The saturation field of the spin-1 Heisenberg dimerized J₁–J₂ chain

Each cell n ∈ ℤ has spins aₙ and bₙ of length 1 (ħ = 1), and

H = H₀ − h Sᶻ_total, with H₀ = Σₙ [aₙ·bₙ + 0.5 bₙ·aₙ₊₁ + 0.25 (aₙ·aₙ₊₁ + bₙ·bₙ₊₁)].

Bracket h_sat, the least h at which the polarized state is a ground state.

Upper bounds are rounded up.

The polarized state has ⟨H₀⟩ = 1 + 0.5 × 1 + 2 × 0.25 × 1 = 2 per cell. A magnon (one spin lowered by a step) of momentum k costs an eigenvalue of h + T, where the Hermitian matrix T has

T_aa = −2 + 0.5 cos k, T_bb = −2 + 0.5 cos k, T_ab = 1 + 0.5 e^(−ik).

With u = cos k, det(h + T) = h² + uh − 4h + 0.25u² − 3u + 2.75. This is h(h − 3) at k = 0 and (h − 3)(h − 2) at k = π. Over all k, the largest root in h occurs at cos k = −1/4. Below it a magnon lowers the energy, so h_sat ≥ h₁ = 3.125, where det(h + T) = 0.25(u + 0.25)².

For each spin let ν = s − Sᶻ and β = S⁺/√(2s). Then, summing the quadratic form over sites, H = const + β†(h + T)β + V, with

V = Σₙ [ν(aₙ)ν(bₙ) + 0.5 ν(bₙ)ν(aₙ₊₁) + 0.25 [ν(aₙ)ν(aₙ₊₁) + ν(bₙ)ν(bₙ₊₁)] + (h − 2) ν(aₙ)(ν(aₙ) − 1)/2 + (h − 2) ν(bₙ)(ν(bₙ) − 1)/2].

Every part is nonnegative at h₁, so h_sat = h₁ exactly.

For comparison, H is the sum of the translates of

K = (1/2) (a₁·b₁ + a₂·b₂ + b₁·a₂) + (1/4) (a₁·a₂ + b₁·b₂) − h[(1/2) (aᶻ₁ + aᶻ₂ + bᶻ₁ + bᶻ₂)],

whose polarized state lies below all its states with 1, 2, 3 and 4 magnons beyond h ≈ 3.61803, 3.099, 2.547 and 2.000 respectively (no larger number needs more than the highest of these), so h_sat ≤ 3.619. Adding to K the best terms that cancel between translates gives 3.12501.

With coupling g on aₙ·aₙ₊₁ + bₙ·bₙ₊₁, the cluster a₁…b₃ confirms each h₁ as h_sat to 0.00001:

g | h₁ | reached at
−0.25 | 3 | k = 0
0.125 | 3 | k = 0
0.375 | 169/48 ≈ 3.5208 | cos k = −29/36
0.5 | 4 | k = π
0.75 | 5 | k = π
1 | 6 | k = π